Consistent marginals for the spin-1 Heisenberg sawtooth chain with biquadratic exchange

Each cell n ∈ ℤ has spins aₙ and bₙ of length 1 (ħ = 1), and

H = Σₙ [aₙ·bₙ + bₙ·aₙ₊₁ + 2 aₙ·aₙ₊₁ − 2 [(aₙ·bₙ)² + (bₙ·aₙ₊₁)²] − 4 (aₙ·aₙ₊₁)²].

Bound the ground-state energy per cell, e, by requiring a cluster's density matrix to look translation invariant.

Gaps and percentages come from the printed, rounded numbers, unless stated otherwise.

On the consecutive sites a₁, b₁, a₂, b₂, a₃, b₃ (written a₁…b₃), sharing each term equally among its copies gives

K = (1/3) (a₁·b₁ + a₂·b₂ + a₃·b₃) + (1/2) (b₁·a₂ + b₂·a₃) + a₁·a₂ + a₂·a₃ − (2/3) [(a₁·b₁)² + (a₂·b₂)² + (a₃·b₃)²] − (b₁·a₂)² − (b₂·a₃)² − 2 [(a₁·a₂)² + (a₂·a₃)²],

whose translates add up to H. The lowest sectors of K begin at −23.5871 for total spin 0 (15 multiplets), −23.162 for 1 (36) and −23.344 for 2 (40). So e ≥ −23.588 (bounds are verified and rounded outwards). Averaged over translations, the true state has the same reduced density matrix (marginal) on a₁…b₂ and a₂…b₃, and minimizing ⟨K⟩ under that condition raises the bound to −21.870. To see what matters, each row below requires one more operator to have the same mean on all its copies in the cluster. Each was picked for its gain and simplicity, from up to 13 tried at that step.

operator | copies' means in the previous optimal density matrix | e ≥ | part of the full gain so far | lost if only this row is dropped (from unrounded values)
aₙ·bₙ | −0.02, 0.23, −0.86 | −23.022 | 33% | 4%
(bₙ·aₙ₊₁)² | 1.97, 3.30 | −22.466 | 65% | 9%
(aₙ·bₙ)² | 2.45, 2.15, 2.32 | −22.151 | 84% | 19%
(aₙ·bₙ₊₁)² | 1.95, 1.61 | −22.109 | 86% | 2%
bₙ·aₙ₊₁ | −0.292, −0.247 | −22.077 | 88% | 2%
(bₙ·bₙ₊₁)² | 2.64, 2.35 | −22.066 | 89% | 2%
bₙ·bₙ₊₁ | −0.68, −0.79 | −22.036 | 90% | 2%

The multipliers of these conditions add terms that cancel between translates. Rounded, they give the certificate

K′ = 1.1 a₁·b₁ − 0.2 a₂·b₂ + 0.1 a₃·b₃ − 0.3 b₁·a₂ + 1.3 b₂·a₃ + a₁·a₂ + a₂·a₃ + 0.8 (a₁·b₁)² − 2.7 (a₂·b₂)² − 0.1 (a₃·b₃)² − 2.7 (b₁·a₂)² + 0.7 (b₂·a₃)² − 2 (a₁·a₂)² − 2 (a₂·a₃)² + 0.3 (a₁·b₂)² − 0.3 (a₂·b₃)² + 0.6 (b₁·b₂)² − 0.6 (b₂·b₃)² + 0.5 b₁·b₂ − 0.5 b₂·b₃.

The lowest sectors of K′ begin at −22.059 for total spin 0, −22.0685 for 1 and −21.964 for 2. So e ≥ −22.069. The last row's −22.036 uses the multipliers before rounding, and the full −21.870 uses all the conditions, in separate certificates.

Matrix-product states of bond dimension χ give e ≤ −18.846 (χ = 2), −21.176 (χ = 4), −21.248 (χ = 8), −21.311 (χ = 16) and −21.329 (χ = 32). The best product state found has −16.500, so the correlation energy is about 4.829. The table's three lower bounds impose no condition, equal means for the terms of H, and equal marginals. The gap from the third to −21.329 is given relative to the correlation energy.

best cluster tried of each length | states | no condition | terms of H | marginals | gap | time
a₁b₁a₂ | 27 | −26.179 | −26.179 | −26.179 | 100% | 0.03 s
a₁…b₂ | 81 | −26.220 | −26.179 | −26.179 | 100% | 0.04 s
a₁…a₃ | 243 | −23.490 | −22.185 | −22.183 | 18% | 0.09 s
a₁…b₃ | 729 | −23.588 | −22.083 | −21.870 | 11% | 0.1 s
a₁…a₄ | 2187 | −22.822 | −21.812 | −21.790 | 9.5% | 0.4 s
a₁…b₄ | 6561 | −22.887 | −21.811 | −21.790 | 9.5% | 6 s

Hence −21.790 ≤ e ≤ −21.329. The lower bound comes from the marginals on a₁…a₄, by a separate certificate that is not printed. On a₁…b₄, operators outside H close 4% of the gap left at −21.811.

uncertified mean (a selection) | optimum on 6 spins | on 8 | trial state
aₙ·bₙ | −0.454 | −0.381 | −0.428
bₙ·aₙ₊₁ | −0.378 | −0.381 | −0.428
aₙ·aₙ₊₁ | −0.780 | −0.851 | −0.741
(aₙ·bₙ)² | 2.321 | 2.235 | 2.282
(bₙ·aₙ₊₁)² | 2.252 | 2.235 | 2.282
(aₙ·aₙ₊₁)² | 2.583 | 2.596 | 2.466
(aₙ·bₙ₊₁)² | 1.765 | 1.776 | 1.714
(bₙ·bₙ₊₁)² | 2.533 | 2.360 | 2.095

The optimum has entropy 1.88 bits on a₁…b₃ but 2.95 on a₁…b₂, a drop that no translation-invariant state can have. On a₁…b₄ the drop is 2.6 bits.

With coefficient g on O = (aₙ·aₙ₊₁)², equal marginals within a₁…a₄ and freshly optimized trial states with χ ≤ 16 give:

g | e ≥ | e ≤ | product state | gap | ⟨O⟩ at the optimum | in the trial state
−1 | −14.851 | −14.635 | −10.500 | 5.2% | 1.929 | 1.856
−2 | −16.930 | −16.650 | −12.500 | 6.7% | 2.220 | 2.153
−4 | −21.790 | −21.311 | −16.500 | 10% | 2.596 | 2.464
−6 | −27.187 | −26.389 | −20.500 | 14% | 2.779 | 2.599
−8 | −32.844 | −31.658 | −24.500 | 17% | 2.868 | 2.664